17 particles with the Yukawa repulsion exp(−5r)/r in a periodic 3D cell

17 identical classical particles lie in a periodic cell of volume 17, which is a cube. They and their images interact by v(r) = exp(−5r)/r. Enclose e₀, the least value of the energy per particle e.

Bounds, including those on the frustration, are rounded outwards (lower ones down, upper ones up). Gaps come from the printed bounds.

The edges are 2.571, 2.571, 2.571, and the wave exp(2πik·x) with indices (n₁ n₂ n₃) has k² = q/6.611, where q = n₁² + n₂² + n₃². Take Ewald's split v = s + w with s = ∫ exp(−τr²) exp(−6.25/τ) dτ/√(πτ) over τ > π, and let a hat denote the Fourier transform. Then e = b + ½ Σ s(r) + ½ Σ m ŵ(k). The first sum is over a particle's partners and images, averaged over particles, and the second over k ≠ 0, with m = |Σ exp(2πik·x)|²/289. The constant is b = [ŵ(0) − w(0)]/2 = 0.0127881. Both sums are nonnegative, so e₀ ≥ 0.01278.

A Bravais lattice fits if its reciprocal basis has integer indices with determinant ±17. The best found are:
basis | q | first three r (partners) | ½ Σ s | ½ Σ m ŵ | e, at most
(1 0 2) (2 −1 −2) (2 2 −1) | 5, 9, 9 | 0.968 (2), 1.015 (2), 1.026 (2) | 0.008219 | 0.004017 | 0.025025
(1 −1 −2) (2 −1 1) (2 2 −1) | 6, 6, 9 | 0.895 (2), 1.07 (2), 1.101 (2) | 0.00920 | 0.00392 | 0.02591
(1 0 2) (2 −1 −1) (1 3 0) | 5, 6, 10 | 0.828 (2), 1.059 (2), 1.162 (2) | 0.0133 | 0.0050 | 0.0311
(1 0 2) (1 2 −1) (3 −1 −1) | 5, 6, 11 | 0.815 (2), 1.111 (2), 1.181 (2) | 0.0141 | 0.0051 | 0.0320
The best of 304 numerical descents is lower by 0.002987. A particle's nearest partners average 0.12 at 0.93, 0.24 at 0.95, 1.06 at 0.98–1.02, 2.59 at 1.04–1.09, 2.94 at 1.10–1.14 and 1.76 at 1.15–1.18, and its verified energy gives e₀ ≤ 0.022038.

Following Delsarte and Yudin, move a function g(x) = Σ g_k cos(2πk·x)/17 from the first sum to the second. Both stay nonnegative if g lies below s summed over images and g_k ≥ −ŵ(k), and the bound rises by [g₀ − g(0)]/2. Linear programs find g, and Taylor bounds on boxes prove the inequality. Gaps are relative to the 0.00925 between b and the upper bound. Unused waves have g_k = 0, so their ½ Σ m ŵ is dropped, which is listed for the best trial on the same scale. The relaxed (dual) optimum can give an unused wave an impossible m ≤ −0.002, and the first with k² < 5.5 is named.
q up to | waves | lower bound | gap | dropped | violated | seconds
2 | 18 | 0.01392 | 88% | 32% | m(1 1 1) = −0.53 | 0.2
4 | 32 | 0.01677 | 57% | 31% | m(2 1 0) = −0.16 | 0.3
8 | 92 | 0.01851 | 38% | 4.9% | m(3 1 1) = −0.13 | 0.4
16 | 256 | 0.02052 | 16% | under 0.1% | m(4 1 1) = −0.17 | 0.5
24 | 484 | 0.02068 | 15% | under 0.1% | m(5 0 0) = −0.015 | 0.8
32 | 750 | 0.020682 | 15% | under 0.1% | m(4 3 3) = −0.0098 | 0.6
So 0.020682 ≤ e₀ ≤ 0.022038.

Some waves of the best certificate, with m averaged over those related by symmetry (uncertified; 0 means zero within the solvers' tolerance):
indices | number | q | k | ŵ | ŵ + g_k | m, relaxed | m, trial
(1 0 0) | 6 | 1 | 0.389 | 0.0345 | 0.0465 | 0 | 7×10⁻⁵
(1 1 0) | 12 | 2 | 0.550 | 0.0180 | 0.0234 | 0 | 0.0011
(1 1 1) | 8 | 3 | 0.674 | 0.00963 | 0.0108 | 0 | 0.00055
(2 0 0) | 6 | 4 | 0.778 | 0.00526 | 0.00453 | 0 | 0.00091
(2 1 0) | 24 | 5 | 0.870 | 0.00291 | 0.00149 | 0 | 0.0023
(2 1 1) | 24 | 6 | 0.953 | 0.00163 | 0 | 0.0017 | 0.030
(2 2 0) | 12 | 8 | 1.100 | 0.000528 | 0 | 0.66 | 0.57
(2 2 1) | 24 | 9 | 1.167 | 0.000303 | 0 | 0.085 | 0.044
(3 0 0) | 6 | 9 | 1.167 | 0.000303 | 0 | 0.0064 | 0.029
(3 1 0) | 24 | 10 | 1.230 | 0.000175 | 0 | 0.11 | 0.082
(3 1 1) | 24 | 11 | 1.290 | 0.000102 | 9.5×10⁻⁵ | 0 | 0.046
Over all waves, and from unrounded values, the trial's ½ Σ (ŵ + g_k) m is 48% of the gap, with 11% from (1 1 0), and its pairs' s − g is the rest.

The infinite fcc crystal has e = 0.020628. This cell provably frustrates it, by between 5.4×10⁻⁵ and 0.0015 per particle.